Three-index conditions on a few orbitals: calicene (C₈H₆), (8e, 8o)

The model geometry is planar C2v, with these bond lengths in Å: C1–C2, C4–C5 1.35; C1–C5 1.44; C2–C3, C3–C4 1.45; C3–C6 1.33; C6–C7, C6–C8 1.44; C7–C8 1.33; C1–H1, C5–H4 1.08; C2–H2, C4–H3 1.07; C7–H5, C8–H6 1.06. Angles: C2–C3–C6 127°, H2–C2–C3 124°, H5–C7–C6 149°, H1–C1–C2 127°. H is the Coulomb Hamiltonian of 8 electrons in the 8 natural orbitals of a ¹A₁ CASSCF/6-31G solution, with 23 inner orbitals (14 a₁, 9 b₂) kept full. This finite model is defined by its integrals in double precision, and its lower bounds say nothing about the continuum.

Orbitals (C2v labels; main atomic weights):
1 (b₁): π(C–C); C3 2p 33%, C2/C4 2p 26%, C6 2p 21%
2 (b₁): π(C–C); C7/C8 2p 44%, C1/C5 2p 26%
3 (b₁): π(C–C); C7/C8 2p 42%, C1/C5 2p 29%
4 (a₂): π(C1–C2, C4–C5); C2/C4 2p 66%, C1/C5 2p 33%
5 (b₁): π*(C1–C2, C4–C5); C2/C4 2p 43%, C1/C5 2p 29%
6 (a₂): π*(C7–C8); C7/C8 2p 100%
7 (a₂): π*(C–C); C1/C5 2p 67%, C2/C4 2p 33%
8 (b₁): π*(C–C); C3 2p 44%, C6 2p 30%

The determinant Φ with occupations |22220000⟩ lies at −306.1552 hartree. E is H's lowest singlet eigenvalue, in millihartree (mEh) from there, and −E will be called the correlation energy. On which orbitals must T1 and T2′ be imposed to mend the DQG lower bound?

Energy bounds are rounded outwards (lower ones down, upper ones up). The gaps and percentages that follow come from the printed numbers.

⟨H⟩ is linear in the one- and two-electron density matrices (the moments), so its minimum under conditions that every state obeys is a lower bound, here certified in interval arithmetic. The minimizing moments are called the optimum. With annihilators a, occupations n = a†a and their total N, ⟨B†B⟩ ≥ 0 for any linear combination B of monomials aa (D), a†a† (Q) or a†a (G). For aaa (T1) or a†aa (T2), the three-electron terms cancel in ⟨B†B + BB†⟩ ≥ 0. T2′ is ⟨B†B + CC†⟩ ≥ 0, where C is of type a†aa and B adds single annihilators to it. The moments are spin-invariant, and obey the sum rules ⟨X(N − 8)⟩ = ⟨XS_z⟩ = 0 for X = 1 or a†a.

Full CI (900 ¹A₁ functions) gives a state Ψ with the leading weights |22220000⟩ 0.844, |22202000⟩ 0.019, |21120200⟩ 0.018, |21211010⟩ 0.012, |22020200⟩ 0.011, |22111010⟩ 0.010 and occupations 1.955, 1.929, 1.895, 1.891, 0.126, 0.084, 0.069, 0.052. Ψ proves E ≤ −108.890 and is numerically exact, so a lower bound's gap to that is its own slack. DQG gives E ≥ −123.67 in 0.3 s, a gap of 14.78 mEh, or 14% of the correlation energy.

Restricted to k orbitals, T1 and T2′ are matrices with one row for each operator, or k(2k² − k + 1) spin-adapted rows. The DQG optimum, with (uncertified) occupations 1.945, 1.923, 1.878, 1.870, 0.148, 0.096, 0.078, 0.063, violates them by over 10⁻⁵ on 10 of the 28 pairs, 48 of the 56 triples and 70 of the 70 quadruples of orbitals. An eigenvalue is the least value of a condition's mean square over B with coefficients of norm 1. Each line below adds the conditions on one of the most violated sets to DQG, or on all sets of a size at once, as separate matrices.
orbitals | rows | lowest eigenvalue | E ≥ | DQG gap closed
{1,6} | 14 | −0.0061 | −123.63 | 0.3%
{6,8} | 14 | −0.0046 | −123.63 | 0.3%
{2,3,7} | 48 | −0.011 | −123.35 | 2.2%
{1,6,8} | 48 | −0.0086 | −123.55 | 0.8%
{1,2,6} | 48 | −0.0081 | −123.62 | 0.3%
{2,3,4,6} | 116 | −0.018 | −123.57 | 0.7%
{1,2,3,7} | 116 | −0.013 | −122.74 | 6.3%
{2,3,5,7} | 116 | −0.013 | −123.14 | 3.6%
{2,3,7,8} | 116 | −0.012 | −123.22 | 3.0%
all pairs | 392 | – | −123.47 | 1.4%
all triples | 2688 | – | −122.59 | 7.3%
all quadruples | 8120 | – | −119.63 | 27%

Now grow the best of those quadruples, 1, 2, 3 [π(C–C)] and 7 [π*(C–C)], by adding each time the orbital that exposes the lowest eigenvalue. The DQG optimum violates T2′ on the set. Take B₁ = a†₃↓a₂↑a₁↑, B₂ = a†₁↓a₃↑a₂↑ and B₃ = a†₂↓a₃↑a₂↑ (braces are anticommutators).
rounded mean of | Ψ | DQG
{B₁†, B₁} = n₁↑n₂↑(1−n₃↓) + (1−n₁↑)(1−n₂↑)n₃↓ = n₃↓ + n₁↑n₂↑ − n₁↑n₃↓ − n₂↑n₃↓ | 0.0308 | 0.0405
{B₂†, B₂} = (1−n₁↓)n₂↑n₃↑ + n₁↓(1−n₂↑)(1−n₃↑) | 0.0134 | 0.0055
{B₃†, B₃} = n₂↑(1−n₂↓)n₃↑ + (1−n₂↑)n₂↓(1−n₃↑) | 0.0107 | 0.0049
{B₁†, B₂} = [n₂↑ + (1−n₂↑)]a†₁↑a†₁↓a₃↓a₃↑ = a†₁↑a†₁↓a₃↓a₃↑ | 0.0083 | 0.0127
{B₁†, B₃} = [n₂↑ + (1−n₂↑)]a†₁↑a†₂↓a₃↓a₃↑ = a†₁↑a†₂↓a₃↓a₃↑ | −0.0037 | −0.0024
{B₂†, B₃} = −[n₂↑n₃↑ − (1−n₂↑)(1−n₃↑)]a†₂↓a₁↓ = (1 − n₂↑ − n₃↑)a†₂↓a₁↓ | 0.0049 | 0.0050
For B = B₁ − 2B₂ + 2B₃, the last column gives ⟨B†B + BB†⟩ = 0.0405 + 4×0.0055 + 4×0.0049 − 4×0.0127 − 4×0.0024 − 8×0.0050 = −0.0183, against 0.0400 in Ψ. With 116 rows on {1,2,3,7} (0.3 s), E ≥ −122.74: 6.3% of the DQG gap is closed.

Adding orbital 4, 5, 6 or 8 would expose an eigenvalue of −0.0066, −0.0060, −0.015 or −0.0077, so 6 [π*(C7–C8)] is next. The previous optimum violates T1 on the enlarged set. Take B₁ = a₇↑a₆↓a₃↑, B₂ = a₇↓a₆↑a₃↑, B₃ = a₇↑a₆↓a₂↑ and B₄ = a₇↓a₆↑a₂↑, with {B₁†, B₄} = {B₂†, B₃} = 0.
rounded mean of | Ψ | optimum
{B₁†, B₁} = n₃↑n₆↓n₇↑ + (1−n₃↑)(1−n₆↓)(1−n₇↑) = 1 − n₃↑ − n₆↓ − n₇↑ + n₃↑n₆↓ + n₃↑n₇↑ + n₆↓n₇↑ | 0.02327 | 0.02666
{B₂†, B₂} = n₃↑n₆↑n₇↓ + (1−n₃↑)(1−n₆↑)(1−n₇↓) | 0.02181 | 0.02454
{B₃†, B₃} = n₂↑n₆↓n₇↑ + (1−n₂↑)(1−n₆↓)(1−n₇↑) | 0.01173 | 0.01124
{B₄†, B₄} = n₂↑n₆↑n₇↓ + (1−n₂↑)(1−n₆↑)(1−n₇↓) | 0.00989 | 0.00989
{B₁†, B₂} = [n₃↑ + (1−n₃↑)]a†₆↓a†₇↑a₇↓a₆↑ = a†₆↓a†₇↑a₇↓a₆↑ | −0.00002 | 0.00264
{B₁†, B₃} = [n₆↓n₇↑ − (1−n₆↓)(1−n₇↑)]a†₃↑a₂↑ = −(1 − n₆↓ − n₇↑)a†₃↑a₂↑ | −0.01422 | −0.01560
{B₂†, B₄} = [n₆↑n₇↓ − (1−n₆↑)(1−n₇↓)]a†₃↑a₂↑ = −(1 − n₆↑ − n₇↓)a†₃↑a₂↑ | −0.01232 | −0.01295
{B₃†, B₄} = [n₂↑ + (1−n₂↑)]a†₆↓a†₇↑a₇↓a₆↑ = a†₆↓a†₇↑a₇↓a₆↑ | −0.00002 | 0.00264
For B = B₁ − B₂ + 2B₃ − 2B₄, the last column gives ⟨B†B + BB†⟩ = 0.02666 + 0.02454 + 4×0.01124 + 4×0.00989 − 2×0.00264 − 4×0.01560 − 4×0.01295 − 8×0.00264 = −0.00488, against 0.02560 in Ψ.
The previous optimum violates T2′ on the enlarged set. Take B₁ = n₆↑a₁↑, B₂ = n₆↓a₁↑ and B₃ = a†₆↓a₆↑a₁↓.
rounded mean of | Ψ | optimum
{B₁†, B₁} = n₁↑n₆↑ + (1−n₁↑)n₆↑ = n₆↑ | 0.0421 | 0.0476
{B₂†, B₂} = n₁↑n₆↓ + (1−n₁↑)n₆↓ | 0.0421 | 0.0476
{B₃†, B₃} = n₁↓n₆↑(1−n₆↓) + (1−n₁↓)(1−n₆↑)n₆↓ | 0.0001 | −0.0003
{B₁†, B₂} = n₁↑n₆↑n₆↓ + (1−n₁↑)n₆↑n₆↓ = n₆↑n₆↓ | 0.0421 | 0.0440
{B₁†, B₃} = a†₆↓a₆↑a₁↓a†₁↑a†₆↑a₆↑ = −a†₁↑a†₆↓a₆↑a₁↓ | 0.0000 | −0.0039
{B₂†, B₃} = a†₁↑a†₆↓a₆↓a†₆↓a₆↑a₁↓ = a†₁↑a†₆↓a₆↑a₁↓ | 0.0000 | 0.0039
The last column's −0.0003 for B₃ is already impossible, and the cross terms make it worse. For B = B₁ − B₂ + 2B₃, ⟨B†B + BB†⟩ = 0.0476 + 0.0476 − 4×0.0003 − 2×0.0440 − 4×0.0039 − 4×0.0039 = −0.0252, against 0.0004 in Ψ. With 230 rows on {1,2,3,6,7} (0.4 s), E ≥ −121.56: 14% of the DQG gap is closed.

Adding orbital 4, 5 or 8 would expose an eigenvalue of −0.011, −0.0075 or −0.0078, so 4 [π(C1–C2, C4–C5)] is next. The previous optimum violates T1 on the enlarged set. Take B₁ = a₇↑a₄↑a₂↑, B₂ = a₇↑a₄↑a₃↑ and B₃ = a₇↑a₄↑a₁↑.
rounded mean of | Ψ | optimum
{B₁†, B₁} = n₂↑n₄↑n₇↑ + (1−n₂↑)(1−n₄↑)(1−n₇↑) = 1 − n₂↑ − n₄↑ − n₇↑ + n₂↑n₄↑ + n₂↑n₇↑ + n₄↑n₇↑ | 0.0085 | 0.0108
{B₂†, B₂} = n₃↑n₄↑n₇↑ + (1−n₃↑)(1−n₄↑)(1−n₇↑) | 0.0097 | 0.0105
{B₃†, B₃} = n₁↑n₄↑n₇↑ + (1−n₁↑)(1−n₄↑)(1−n₇↑) | 0.0088 | 0.0032
{B₁†, B₂} = [n₄↑n₇↑ − (1−n₄↑)(1−n₇↑)]a†₂↑a₃↑ = −(1 − n₄↑ − n₇↑)a†₂↑a₃↑ | 0.0044 | 0.0087
{B₁†, B₃} = [n₄↑n₇↑ − (1−n₄↑)(1−n₇↑)]a†₂↑a₁↑ = −(1 − n₄↑ − n₇↑)a†₂↑a₁↑ | −0.0045 | −0.0061
{B₂†, B₃} = [n₄↑n₇↑ − (1−n₄↑)(1−n₇↑)]a†₃↑a₁↑ = −(1 − n₄↑ − n₇↑)a†₃↑a₁↑ | 0.0037 | 0.0052
For B = B₁ − B₂ + B₃, the last column gives ⟨B†B + BB†⟩ = 0.0108 + 0.0105 + 0.0032 − 2×0.0087 − 2×0.0061 − 2×0.0052 = −0.0155, against 0.0018 in Ψ.
The previous optimum violates T2′ on the enlarged set. For B = a†₆↓a₆↑a₄↑, {B†, B} = n₄↑n₆↑(1−n₆↓) + (1−n₄↑)(1−n₆↑)n₆↓ = n₆↓ + n₄↑n₆↑ − n₄↑n₆↓ − n₆↑n₆↓ has the mean 0.0001 in Ψ, but −0.0003 in that optimum. With 402 rows on {1,2,3,4,6,7} (0.7 s), E ≥ −120.73: 20% of the DQG gap is closed.

Adding orbital 5 or 8 would expose an eigenvalue of −0.017 or −0.012, so 5 [π*(C1–C2, C4–C5)] is next. The previous optimum violates T1 on the enlarged set. Take B₁ = a₇↑a₅↑a₃↑, B₂ = a₇↑a₅↑a₂↑ and B₃ = a₇↑a₅↑a₁↑.
rounded mean of | Ψ | optimum
{B₁†, B₁} = n₃↑n₅↑n₇↑ + (1−n₃↑)(1−n₅↑)(1−n₇↑) = 1 − n₃↑ − n₅↑ − n₇↑ + n₃↑n₅↑ + n₃↑n₇↑ + n₅↑n₇↑ | 0.0311 | 0.0247
{B₂†, B₂} = n₂↑n₅↑n₇↑ + (1−n₂↑)(1−n₅↑)(1−n₇↑) | 0.0201 | 0.0178
{B₃†, B₃} = n₁↑n₅↑n₇↑ + (1−n₁↑)(1−n₅↑)(1−n₇↑) | 0.0113 | 0.0138
{B₁†, B₂} = [n₅↑n₇↑ − (1−n₅↑)(1−n₇↑)]a†₃↑a₂↑ = −(1 − n₅↑ − n₇↑)a†₃↑a₂↑ | 0.0155 | 0.0193
{B₁†, B₃} = [n₅↑n₇↑ − (1−n₅↑)(1−n₇↑)]a†₃↑a₁↑ = −(1 − n₅↑ − n₇↑)a†₃↑a₁↑ | 0.0036 | 0.0038
{B₂†, B₃} = [n₅↑n₇↑ − (1−n₅↑)(1−n₇↑)]a†₂↑a₁↑ = −(1 − n₅↑ − n₇↑)a†₂↑a₁↑ | −0.0073 | −0.0062
For B = 2B₁ − 2B₂ − B₃, the last column gives ⟨B†B + BB†⟩ = 4×0.0247 + 4×0.0178 + 0.0138 − 8×0.0193 − 4×0.0038 − 4×0.0062 = −0.0106, against 0.0485 in Ψ.
The previous optimum violates T2′ on the enlarged set. Take B₁ = a†₃↓a₇↑a₄↑ and B₂ = a†₇↓a₇↑a₅↑.
rounded mean of | Ψ | optimum
{B₁†, B₁} = (1−n₃↓)n₄↑n₇↑ + n₃↓(1−n₄↑)(1−n₇↑) = n₃↓ − n₃↓n₄↑ − n₃↓n₇↑ + n₄↑n₇↑ | 0.0333 | 0.0329
{B₂†, B₂} = n₅↑n₇↑(1−n₇↓) + (1−n₅↑)(1−n₇↑)n₇↓ | 0.0043 | 0.0011
{B₁†, B₂} = [n₇↑ + (1−n₇↑)]a†₄↑a†₇↓a₅↑a₃↓ = a†₄↑a†₇↓a₅↑a₃↓ | −0.0059 | −0.0091
In the last column the cross term's size exceeds the Cauchy–Schwarz limit √(0.0329×0.0011) = 0.0060. For B = B₁ + 3B₂, ⟨B†B + BB†⟩ = 0.0329 + 9×0.0011 − 6×0.0091 = −0.0118, against 0.0366 in Ψ. With 644 rows on {1,2,3,4,5,6,7} (1.7 s), E ≥ −116.61: 48% of the DQG gap is closed.

Orbital 8 [π*(C–C)] comes last. With 968 rows on {1,2,3,4,5,6,7,8} (4.6 s), E ≥ −109.200: 98% of the DQG gap is closed, and 0.310 mEh (0.28% of the correlation energy) is left.

Leaving one orbital out loses part of the full gain, from DQG to T1 and T2′ on all orbitals:
orbital | occupation in Ψ | E ≥ | share of the full gain lost
1 [π(C–C)] | 1.955 | −118.16 | 62%
2 [π(C–C)] | 1.929 | −117.55 | 58%
3 [π(C–C)] | 1.895 | −118.18 | 62%
4 [π(C1–C2, C4–C5)] | 1.891 | −114.32 | 35%
5 [π*(C1–C2, C4–C5)] | 0.126 | −118.04 | 61%
6 [π*(C7–C8)] | 0.084 | −111.05 | 13%
7 [π*(C–C)] | 0.069 | −114.23 | 35%
8 [π*(C–C)] | 0.052 | −116.61 | 51%